The best order of 7 unequal inverse-square repellers in a quartic well

7 classical particles move on the x axis: 4 of kind A (charge q = 1, trap energy 0.25x⁴), 1 of kind B (charge q = 3, trap energy 0.75x⁴), 1 of kind C (charge q = 4, trap energy x⁴) and 1 of kind D (charge q = 9, trap energy 2.25x⁴). A pair at distance r adds qq′/r². Find the order in the ground state, and enclose its energy E₀.

Bounds, including the cost of other orders, are rounded outwards (lower ones down, upper ones up), and the closest rival's energy down and its slack up. Percentages come from the printed bounds.

In a fixed order each pair energy is convex in x′ − x, so it lies above its tangent at trial positions, a constant force 2qq′/r³. The particles then decouple. With G the net force on one from the others, minimizing qx⁴/4 − Gx gives E ≥ E_trial − Σ [qx⁴/4 − Gx + ¾(G⁴/q)^(1/3)] for that whole order. Take AADACBA at −2.558, −1.999, −1.0113, −0.0008, 0.7836, 1.7554, 2.5137. For each later particle, a row gives the distance, the pair energy and the force on that particle.
A₁ | 0.559, 3.200195, 11.44971 | 1.5467, 3.7621, 4.86468 | 2.5572, 0.152922, 0.1196 | 3.3416, 0.358221, 0.2144 | 4.3134, 0.161243, 0.07476 | 5.0717, 0.038877, 0.01533
A₂ | 0.9877, 9.225553, 18.68088 | 1.9982, 0.250451, 0.25068 | 2.7826, 0.516605, 0.37131 | 3.7544, 0.212834, 0.11338 | 4.5127, 0.049105, 0.02176
D₃ | 1.0105, 8.813936, 17.4447 | 1.7949, 11.174343, 12.45121 | 2.7667, 3.527277, 2.54981 | 3.525, 0.72431, 0.41096
A₄ | 0.7844, 6.50107, 16.5759 | 1.7562, 0.972687, 1.10772 | 2.5145, 0.15816, 0.1258
C₅ | 0.9718, 12.706544, 26.15053 | 1.7301, 1.336342, 1.54481
B₆ | 0.7583, 5.21722, 13.76031
particle | G | qx³ | slack
A₁ | −16.73848 | −16.73793 | 7.8×10⁻⁹
A₂ | −7.9883 | −7.98801 | 3.6×10⁻⁹
D₃ | −9.31112 | −9.30856 | 1.2×10⁻⁷
A₄ | 0.00556 | −5×10⁻¹⁰ | 0.00074
C₅ | 1.91748 | 1.92461 | 3.5×10⁻⁶
B₆ | 16.23589 | 16.22742 | 1.3×10⁻⁶
A₇ | 15.87897 | 15.88329 | 4.9×10⁻⁷
The rows' pair energies sum to 7.673558 + 10.254548 + 24.239866 + 7.631917 + 14.042886 + 5.21722, and the trap adds 34.529235. The minimum for AADACBA is therefore in [103.58848, 103.58923].

trial for AADACBA | lower | upper | gap/E₀
equal spacing 0.8 from −2.5, matched to the equilibrium | 1 | 113 | 108%
equilibrium rounded to 0.1 | 100.5 | 103.9 | 3.3%
equilibrium rounded to 0.01 | 103.37 | 103.60 | 0.22%
equilibrium rounded to 0.001 | 103.566 | 103.590 | 0.023%

The closest rival, AADABCA, taken at −2.5636, −2.0058, −1.0209, −0.0255, 0.6838, 1.6548, 2.4884, has the unbalanced forces 0.002, 0.002, −0.007, 0.005, 0.002, −0.007, 0.003, so it can't go below its energy less its slack, 103.6085 − 0.0008 = 103.6077. Certifying all 105 orders (up to reflection) at their equilibria, in interval arithmetic, took 0.2 s. The table has the lowest 14 and the highest two.
rank | order | spacings | E, at least
1 | AADACBA | 0.56, 0.99, 1.01, 0.78, 0.97, 0.76 | 103.58922
2 | AADABCA | 0.56, 0.98, 1.00, 0.71, 0.97, 0.83 | 103.6085
3 | AACBADA | 0.54, 0.74, 0.96, 0.70, 0.98, 1.10 | 103.982
4 | AACBDAA | 0.54, 0.75, 0.99, 1.29, 0.99, 0.56 | 104.081
5 | AABCADA | 0.53, 0.67, 0.96, 0.78, 1.00, 1.10 | 104.356
6 | AADBACA | 0.56, 0.98, 1.26, 0.68, 0.74, 0.83 | 104.391
7 | ABCAADA | 0.75, 0.95, 0.73, 0.50, 0.96, 1.09 | 104.457
8 | ACABADA | 0.82, 0.72, 0.66, 0.69, 0.97, 1.09 | 104.547
9 | ABACADA | 0.74, 0.66, 0.72, 0.77, 0.99, 1.10 | 104.64
10 | AACABDA | 0.54, 0.74, 0.73, 0.68, 1.25, 1.10 | 104.68
11 | ACBAADA | 0.82, 0.95, 0.66, 0.49, 0.95, 1.09 | 104.71
12 | AABCDAA | 0.54, 0.68, 0.98, 1.38, 0.99, 0.56 | 104.82
13 | AADCABA | 0.56, 0.99, 1.37, 0.74, 0.67, 0.75 | 104.97
14 | AACADBA | 0.55, 0.75, 0.78, 1.01, 1.24, 0.76 | 105.28
104 | BAAAACD | 0.63, 0.44, 0.43, 0.45, 0.68, 1.28 | 115.34
105 | CAAAABD | 0.67, 0.44, 0.43, 0.44, 0.62, 1.17 | 115.61
The first equilibrium's energy is at most 103.58923. So 103.58922 ≤ E₀ ≤ 103.58923, and the ground state is AADACBA. Any inequivalent order costs at least 0.019 more, about 0.018% of E₀.